The dipole moment μ_z of 2-pyrimidinone from density matrices under an energy cap

2-Pyrimidinone, C₄H₄N₂O, is the planar ring NH–C(O)–N–CH–CH–CH, numbered 1 to 6 in that order, with O7 on C2. The ring atoms lie on a circle in the yz plane, with z pointing from its centre to N1 and numbers increasing from +z towards +y, and outside bonds are radial. It has N1–C2 = 1.41, C2–N3 = 1.40, N3–C4 = 1.30, C4–C5 = 1.43, C5–C6 = 1.37, C6–N1 = 1.36, C2–O7 = 1.21, N–H = 1.01 and C–H = 1.09 Å. Ĥ is the Coulomb Hamiltonian of 8 π electrons (42 more are frozen) in 7 orbitals: π₁² π₂² π₃² π₄² of Hartree–Fock (RHF) in cc-pVDZ, and the 3 virtual π combinations closest to the STO-3G space. Its rounded integrals define a finite-basis problem, not the continuum one. Energies are in mEh, with totals counted from E(RHF) = −337.586 Eh. The Fock levels are π₁ −624 (34% on N1), π₂ −493 (38% on O7), π₃ −467 (34% on C4), π₄ −335 (34% on C5), π₅ 165 (33% on C4), π₆ 250 (35% on C2) and π₇ 408 (22% on C2). Percentages are uncertified weights of orbitals on atoms and, below, of vectors in excitations i → a of the RHF determinant (only the largest are listed).

ψ is the lowest of 490 ¹A′ states (in Cs), and A is the dipole moment μ_z, Σqz over all charges q, about the centre of nuclear charge (in D). Operators are projected on these states. Enclose ⟨A⟩ in ψ by semidefinite programs over the 665 elements of the one- and two-electron density matrices, given the electron number N, the spin S and an upper bound U on the energy. Bounds are rounded outwards. Widths are taken from the printed bounds; other table entries, intermediate steps and diagnostics use unrounded values.

The one-electron matrix of A has the rounded eigenvalues −5.67, −4.88, −2.36, −2.2, 4.12, 4.56, 7.62, and the frozen electrons add 4.55. Filling the unrounded ones from either end with 4 pairs gives A₋ = −25.7 ≤ A ≤ A₊ = 32.8. Shell by shell, RHF gives 4.545 (frozen electrons) − 2×2.397 (π₁) − 2×3.036 (π₂) + 2×3.116 (π₃) + 2×0.245 (π₄) ≈ 0.40. Every state has ⟨O†O⟩ ≥ 0 for O ~ aa (D), a†a† (Q) and a†a (G), and ⟨O†O + OO†⟩ ≥ 0 for aaa (T1). For O ~ a†a that keep its spin and spatial symmetry, the eigenstate ψ also obeys 21 Brillouin equations ⟨[Ĥ, O]⟩ = 0 (B) and, being the lowest, stability, ⟨[O†, [Ĥ, O]]⟩ ≥ 0 (St). So ⟨A⟩ lies between the extremes of A over all density matrices that pass these tests and have ⟨Ĥ⟩ ≤ U; no gap is needed. With U = −68.60, from full CI, verified dual solutions give these intervals, whose widths are in units of 0.106, the distance from RHF's 0.403 to the uncertified true 0.509:
conditions | largest block | seconds | energy ≥ | ⟨A⟩ | width
D and occupations ≤ 2 | 28 | 0.36 | −2428 | [A₋, 32.1] | 550
DQ | 28 | 0.48 | −254 | [−3.9, 9.9] | 130
DQG | 49 | 0.98 | −80 | [−1.1, 2.4] | 33
DQG + B | 49 | 0.88 | −80 | [−0.1, 1.5] | 15
DQG + T1 | 112 | 2.2 | −71.4 | [−0.4, 1.5] | 18
DQG + T1 + B | 112 | 2.1 | −71.4 | [0.20, 0.89] | 6.5

B removes 54% of the DQG width. It cannot raise the energy bound, since the relaxed set is closed under orbital rotations. T1 takes the distance from that bound to U from 11.4 to 2.8, for which a square-root law predicts a width of 3.5×√(2.8/11.4) ≈ 1.7; it is 1.9. Keeping occupations between 0 and 2, DQG + B gives [−0.3, 1.6] without D, [−0.6, 2.2] without Q and [−2.4, 9.4] without G.

On states of this N and S, with the squares O†O sorted by O's spin, the DQG certificates read, with rounded multipliers, A + 1.1 ⪰ 0.0799(U − Ĥ) + squares, whose mean in ψ includes 47% from singlet G, 20% from triplet G and 15% from singlet D; and 2.4 − A ⪰ 0.0827(U − Ĥ) + squares, whose mean in ψ includes 47% from singlet G, 21% from singlet Q and 19% from triplet G. DQG's extreme one-electron density matrices (uncertified) differ most in:
element | of A | at the minimum | in ψ | at the maximum
π₄–π₆ | 2.57 | −0.108 | 0.005 | 0.103
π₄–π₅ | 1.79 | −0.130 | −0.068 | 0.079
π₃–π₅ | 2.5 | −0.054 | 0.039 | 0.139
π₃–π₆ | 1.22 | −0.010 | 0.046 | 0.060
The minimum has |⟨[Ĥ, O]⟩| = 120 for the rotation of π₄ into π₆, and a violated doublet T1 condition, led by a(π₃) a(π₆) a(π₅). The maximum has |⟨[Ĥ, O]⟩| = 110 for the rotation of π₄ into π₆, and a violated doublet T1 condition, led by a(π₃) a(π₃) a(π₇).

Looser caps give these intervals, beside the extremes over genuine states under the same cap:
cap U | all ¹A′ states (uncertified) | DQG | DQG + B | DQG + B + St
none | – | [A₋, 32.8] | [−23.2, 31.9] | [−10.2, 17.4]
0 (RHF) | [−3.8, 5.0] | [−4.0, 5.5] | [−1.5, 3.3] | [−1.5, 3.3]
−64.5 (CISD) | [−0.5, 1.6] | [−1.4, 2.8] | [−0.2, 1.6] | [−0.2, 1.6]
−68.60 (full CI) | [0.46, 0.56] | [−1.1, 2.4] | [−0.1, 1.5] | [−0.1, 1.5]

Under the RHF cap, DQG + B gives a narrower interval than perfect knowledge of which density matrices belong to states would. With no cap, B and St leave 47% of DQG's interval, and B alone 94%. Every interval contains the RHF value, 0.403, so the direction of the correlation shift is not decided. ⟨A⟩ is positive, as DQG + T1 + B is the first to prove.